Bounds on ground-state correlations in the infinite-U Hubbard model on the frustrated diamond chain at n = 7/9

Spin-½ electrons move on an infinite one-dimensional lattice with sites A, B and C in each cell, and the operators c are projected so that no site is doubly occupied. Each cell's bonds, with the far end's cell offset in brackets, are of two types:
  α (sides): A–B, A–C, B–A(1), C–A(1), with t = 1
  β (short diagonals): B–C, with t = −0.5
Coordination numbers are 4 for A, and 3 for B and C.

  H = −Σ_bonds t T_ij,

with T_ij = Σ_σ (c†_iσ c_jσ + h.c.) and n_i = n_i↑ + n_i↓. There are n = 7/9 electrons per site, or 7/3 per cell, and e is the ground-state energy per site. What can be proved about ⟨S(B0)·S(C0)⟩ and ⟨T(A0,B0)⟩, with S_i the spin at i, and about other local means, in any ground state averaged over the translations and point symmetries of H? Sites are named by position, so B1 is site B of cell 1.

Bounds and proved ranges are rounded outwards (lower ends down, upper ends up), and a tiny safety margin can shift even round values. Percentages and ratios come from the printed numbers.

Averaging also over spin rotations changes none of the means bounded here. The state's expectation values (moments) have the given density, and obey four more kinds of constraint. Minimizing and maximizing a mean over all symmetric moments that do so is a semidefinite program, whose dual certifies the range.

Positivity: ⟨O†O⟩ ≥ 0 for every O on one bond, and for all linear combinations of the following. Operators are taken from windows: those of radius 0 to 5, counted in bonds, around the sites A0 B0 hold 2, 6, 9, 12, 15 and 18 sites. The largest supplies c_i. That of radius 1 supplies S_i; n_i; c†_i c_j; c_i c_j; ñ_i c_j; S_i c_j; S_i S_j; S_i c_l; ñ_i c_l. Here a pair i, j is a bond; l is two bonds from i; ñ_i = n_i − 2/3. Adjoints and all spin components are included. Positivity is also imposed for all O on the sites A0 B0 C0 A1. These involve 462 moments and give e ≥ −0.6064.

Energy: a ground state lies below every trial state. Uncorrelated sites, filled at random, have energy 0. A Fermi sea with one fixed spin direction on each site (a net spin of 0.39 per site) gives e ≤ −0.5784. Matrix-product states of bond dimension 16 and 40 give e ≤ −0.5783 and −0.5784, the last with Sᶻ = 7/6 per cell. So the moments' energy is held below −0.5784.

Stationarity: ⟨[H, O]⟩ = 0 for every number-conserving O. A search among O of low degree gave 13 independent equations with no new moments, raising the bound to −0.6062. An example follows. We write S_ij = ½ c†_i σ c_j + h.c. (σ being the Pauli matrices).
O = Σ_σ c†_iσ c_jσ − h.c., with i = B1, j = A1, gives after merging equivalent terms
  −2⟨n(A1)⟩ + 2⟨n(B1)⟩ + 0.5⟨T(A1,B1)⟩ + ⟨T(B1,C1)⟩ − ⟨T(A1,A2)⟩ + ⟨T(B0,B1)⟩ + ⟨T(C0,B1)⟩ − 0.5⟨n(A1) T(B1,C1)⟩ − 0.25⟨n(B1) T(A1,C1)⟩ + 2⟨S(A1)·S(B1,C1)⟩ + ⟨S(B1)·S(A1,C1)⟩ + 0.5⟨n(B1) T(A1,A2)⟩ − 2⟨S(B1)·S(A1,A2)⟩ − 0.5⟨n(A1) T(B0,B1)⟩ + 2⟨S(A1)·S(B0,B1)⟩ − 0.5⟨n(A1) T(C0,B1)⟩ + 2⟨S(A1)·S(C0,B1)⟩ = 0.
Without stationarity, the moments found at the lowest and highest ⟨S(B0)·S(C0)⟩ make it −0.02 and 0.65.

Stability: the state is a ground state of H − μN for some chemical potential μ, so ⟨O†[H − μN, O]⟩ ≥ 0. This is imposed for linear combinations of one-site operators from the window of radius 1. Since μ is unknown, they have to conserve N. For Hermitian O it is the sum rule ⟨[O, [H, O]]⟩ ≥ 0:
  O = n(B0) gives 2⟨T(A0,B0)⟩ − 0.5⟨T(B0,C0)⟩ ≥ 0.

The table has the proved ranges as constraints are added, and then as some are weakened again.
constraints | ⟨S(B0)·S(C0)⟩ | ⟨T(A0,B0)⟩ | seconds
single bonds and energy | −0.674 to 0.225 | 0.3658 to 0.4715 | <0.1
positivity and energy | −0.090 to 0.185 | 0.3753 to 0.4144 | 2
+ stationarity | −0.087 to 0.166 | 0.3836 to 0.4122 | 2
+ stability | −0.087 to 0.166 | 0.3836 to 0.4122 | 2
no energy ceiling | −0.622 to 0.229 | −0.0001 to 0.4122 | 2
no energy ceiling and no stability | −0.622 to 0.229 | −0.4123 to 0.4122 | 2
For ⟨S(B0)·S(C0)⟩, stationarity narrows the range by 8.0%. With no ceiling it is 3.4 times as wide. For ⟨T(A0,B0)⟩, stationarity narrows the range by 27%. With no ceiling it is 14 times as wide, and there stability cuts 50% of the range.

With all constraints, the proved ranges are these, beside uncertified values.
mean | bonds apart | proved range | best trial state
⟨n(A0)⟩ | 0 | 0.670 to 0.735 | 0.703
⟨n(B0)⟩ | 0 | 0.799 to 0.832 | 0.815
⟨T(A0,B0)⟩ | 1 | 0.3836 to 0.4122 | 0.3876
⟨T(B0,C0)⟩ | 1 | −0.402 to −0.175 | −0.370
⟨T(B0,C1)⟩ | 2 | −0.268 to 0.214 | −0.149
⟨S(B0)·S(C0)⟩ | 1 | −0.087 to 0.166 | 0.157
⟨S(A0)·S(B0)⟩ | 1 | −0.095 to 0.137 | 0.134
⟨S(B0)·S(C1)⟩ | 2 | −0.458 to 0.172 | 0.165
⟨S(A0)·S(A1)⟩ | 2 | −0.248 to 0.131 | 0.120
⟨n(B0) n(C0)⟩ | 1 | 0.598 to 0.665 | 0.630
⟨n(A0) n(B0)⟩ | 1 | 0.513 to 0.555 | 0.536
⟨n(B0) n(B1)⟩ | 2 | 0.616 to 0.692 | 0.659
⟨n(A0) n(A1)⟩ | 2 | 0.406 to 0.524 | 0.479

The sign of the spin correlation is left open for ⟨S(B0)·S(C0)⟩, ⟨S(A0)·S(B0)⟩, ⟨S(B0)·S(C1)⟩ and ⟨S(A0)·S(A1)⟩. The ranges prove, for instance, ⟨n(B0)⟩ > ⟨n(A0)⟩, ⟨n(B0) n(C0)⟩ > ⟨n(A0) n(B0)⟩ and ⟨n(B0) n(B1)⟩ > ⟨n(A0) n(A1)⟩. The energy itself is known to 4.8% of the 0.5784 gained over the uncorrelated sites: −0.6062 ≤ e ≤ −0.5784.